Sturmian bounds for HeH₄⁵⁺ as a centred trigonal pyramid

Nucleus 1 (charge 2) is at (0,0,0); nuclei 2–4 (charge 1) are at height z = 0, 4 from the z axis, at azimuths 0°, 120° and 240°; nucleus 5 (charge 1) is at (0,0,4). They are held fixed. An electron in ℝ³, at distances r₁, …, r₅ from them, has H = −½Δ − 2/r₁ − 1/r₂ − 1/r₃ − 1/r₄ − 1/r₅ in atomic units. We enclose its ground energy E.

Bounds are rounded outwards (lower ones down, upper ones up), and the ratios Mv/v up for E's lower bound and down for its upper one. Gaps and percentages of −E come from the printed bounds.

The point group C₃v makes the sites within {2–4} equivalent. The table gives the distances Rᵢⱼ, the potential of the other charges Zⱼ, and ⟨H⟩ (rounded up) in each nucleus's own 1s orbital. Distances, overlaps and matrices are shown rounded, but used unrounded.
site | to 1 | to 2 | to 3 | to 4 | to 5 | Σ Zⱼ/Rᵢⱼ | 1s energy
1 | 0 | 4 | 4 | 4 | 4 | 1.00 | −2.99
2 | 4 | 0 | 6.93 | 6.93 | 5.66 | 0.965 | −1.46
5 | 4 | 5.66 | 5.66 | 5.66 | 0 | 1.03 | −1.52
Site 1 gives E ≤ −2.99, and merging all 6 units of charge gives E ≥ −18.

In the inner product of −½Δ + k²/2, k/rᵢ = Σₙ Pᵢₙ/n, where Pᵢₙ projects on the n² Sturmians of shell n about site i (hydrogen orbitals, all with exponent k). So H ≥ −k²/2 exactly when K = Σ ZᵢPᵢₙ/n is at most k (Birman–Schwinger). Past shell N, replacing 1/n by 1/(N+1) raises K and gives a lower bound on E, while replacing it by 0 gives an upper bound. As Σₙ Pᵢₙ = 1, either leaves a finite matrix.

For N = 1, K ≤ 3 + ½Σ ZᵢPᵢ₁, and that sum's nonzero eigenvalues are those of Mᵢⱼ = S(Rᵢⱼ)Zⱼ, with the overlap S(R) = (1+kR)e^(−kR). For a positive v, the top one lies between the least and greatest (Mv)ᵢ/vᵢ (Collatz–Wielandt). At k = 4.1, S(4) = 1.3×10⁻⁶ and the rest are under 0.0005. With v = 1 the greatest ratio is 2.001. So K ≤ 3 + 2.001/2 ≤ 4.1, and E ≥ −8.405.
For the upper bound, K ≥ Σ ZᵢPᵢ₁. At k = 1.97, S(4) = 0.0034 and the rest are under 0.0005. With v = 1 on {1} alone the least ratio is 2.000. So K reaches 2.000 ≥ 1.97, and E ≤ −1.94045.

More shells, with k tuned, give these bounds in interval arithmetic. Only functions invariant under C₃v are needed, as the ground state is positive.
N | functions | tail 6/(N+1) | lower | upper | gap/(−E) | time
1 | 3 | 3 | −8.01 | −2.00 | 203% | 20 ms
2 | 10 | 2 | −5.56 | −2.00 | 120% | 20 ms
3 | 22 | 3/2 | −4.51 | −2.02 | 84% | 20 ms
4 | 42 | 6/5 | −3.93 | −2.13 | 61% | 20 ms
6 | 110 | 6/7 | −3.36 | −2.56 | 27% | 50 ms
8 | 228 | 2/3 | −3.17 | −2.79 | 13% | 90 ms
12 | 664 | 6/13 | −3.06 | −2.92 | 4.7% | 0.6 s
16 | 1458 | 6/17 | −3.028 | −2.962 | 2.2% | 2.6 s
17 | 1725 | 1/3 | −3.024 | −2.967 | 1.9% | 4.0 s
From N = 8 to 17 the gap falls like N^−2.5. At N = 17 the printed upper bound still doesn't beat site 1's single orbital, −2.99. An uncertified Ritz calculation in 260 Gaussians gives −3.001.

A cut only misprices the weight beyond it. Here, uncertified, are the N = 17 trial state's weights ⟨Pᵢₙ⟩ in percent, the Gaussians' ⟨1/rᵢ⟩ = −∂E/∂Zᵢ, and the same derivative of the N = 2 lower bound.
site | n=1 | 2 | 3 | 4 | 5 | 6 | 7 | 8 | 9 | n>9 | ⟨1/rᵢ⟩ | at N=2
1 | 94.8 | 5.1 | 0.1 | <0.1 | <0.1 | <0.1 | <0.1 | <0.1 | <0.1 | <0.1 | 2.00 | 3.33
2 | <0.1 | <0.1 | 0.3 | 2.1 | 8.7 | 18.6 | 18.7 | 10.6 | 8.0 | 33.0 | 0.250 | 1.11
5 | <0.1 | <0.1 | 0.3 | 2.2 | 9.1 | 18.8 | 18.4 | 10.3 | 8.0 | 32.9 | 0.251 | 1.11
So ⟨−½Δ⟩ ≈ −3.001 + 2×2.00 + 3×0.250 + 0.251 ≈ 2.0. Cutting only some sites from 12 shells to 2 drops the lower bound from −3.058 to −4.795 for {2–4} (59% of −E), −3.544 for {5} (16%) and −3.058 for {1} (the same to these digits).

Taking one nucleus away, with the others fixed, releases its repulsion less the rise in E:
removed | N | new E | repulsion lost | net energy released
1 | 15 | [−1.054, −1.042] | 2 | [0.0180, 0.0870]
2 | 11 | [−2.81, −2.67] | [0.965, 0.966] | [0.611, 0.809]
5 | 16 | [−2.772, −2.719] | [1.030, 1.031] | [0.725, 0.836]
These bounds don't decide whether losing 2 or 5 releases most.